Torsional levels of disulfane

Let φ be the H–S–S–H dihedral angle of disulfane (SMILES SS). In cm⁻¹, on 2π-periodic functions,

H = −F d²/dφ² + V, F = 19.5, V = 1203 + 285 cos φ + 1188 cos 2φ + 92 cos 3φ − 14 cos 4φ.

V was fitted to CCSD(T)/def2-TZVPP energies along a relaxed scan (rms error 4 cm⁻¹), and F to the inverse reduced moment of inertia; the rounded numbers define H. Let E₀ < E₁ < … be the levels whose states are even in φ. Bound the ground level E₀ and the spacings above it, and find what they prove about the shape of disulfane. All claims are about this model, not about experiment.

Bounds, including derived ones, the tabulated min U and any figure marked "at least", are rounded outwards (lower ones down, upper ones up). Percentages come from the printed numbers.

Between 0° and 180°, V peaks at 0° (2754.0) and 180° (2000.0). The well at 90° has V = 0.99 and V″ = 4972.0, so its harmonic quantum is √(2·19.5·4972.0) = 440.35 and its harmonic ground level 221.17.

For any S(φ), Barta's inequality with exp S gives E₀ ≥ min U, where U = V − 19.5(S″ + S′²). A cosine series S makes U a polynomial in cos φ, whose minimum is checked by Sturm's theorem.

S = −0.06 cos φ − 2.68 cos 2φ gives U ≈ 922.85 + 277.56 cos φ + 979.00 cos 2φ + 98.27 cos 3φ + 266.11 cos 4φ, with the minima 205.81 at 80° and 205.72 at 105°.

S = −0.271 cos φ − 2.68 cos 2φ − 0.0598 cos 3φ gives a U with the minima 206.31 at 79° and 206.28 at 102°.

S = −0.3148 cos φ − 3.3928 cos 2φ − 0.0735 cos 3φ − 0.1639 cos 4φ gives a U with the minima 214.358 at 71°, 214.313 at 91° and 214.332 at 112°.

cosines in S | best min U found | distance to the upper bound 215.244201, relative to the zero-point energy 214 | time
1 | 0.9 | 100% | 60 ms
2 | 205.7 | 4.5% | 100 ms
3 | 206.2 | 4.2% | 100 ms
4 | 214.31 | 0.44% | 200 ms
6 | 215.10 | 0.067% | 300 ms
8 | 215.214 | 0.014% | 500 ms
12 | 215.2417 | 0.0012% | 1.0 s

Excited levels need another argument. Keep cos mφ for m ≤ M. Within the omitted waves H ≥ 19.5m², and only the first 4 of them couple back, so a finite matrix bounds every level from below. That floor passes E₁ only from m ≈ √(630.8/19.5) = 5.7. The upper ends are Ritz values, and the results after this table use M = 20.

M | E₀ | E₁ | time
4 | [95, 248] | [173, 947] | 5 ms
8 | [215.05, 215.51] | [617, 641] | 7 ms
12 | [215.24411, 215.24448] | [630.766, 630.804] | 10 ms
16 | [215.244200, 215.244201] | [630.777563, 630.777574] | 10 ms
20 | [215.244200, 215.244201] | [630.777565, 630.777566] | 20 ms

In this table Barta's bound with 4 cosines is passed at M = 8. The lowest harmonic level, 221.17, is too high by at least 5.9.

With E₁ in [630.777565, 630.777566], the spacing E₁ − E₀ is 415.53 to 415.54. The same truncation works in the other sector, where the bounds are subtracted before rounding. Among sin mφ, the lowest level is 3.5748×10⁻⁶ to 3.5771×10⁻⁶ above E₀. E₀ is about 1784.8 below the lowest peak, at 180°.

Gaps and ratios use the printed bounds unless stated. Intermediate decimals and uncertified values are each rounded from full precision.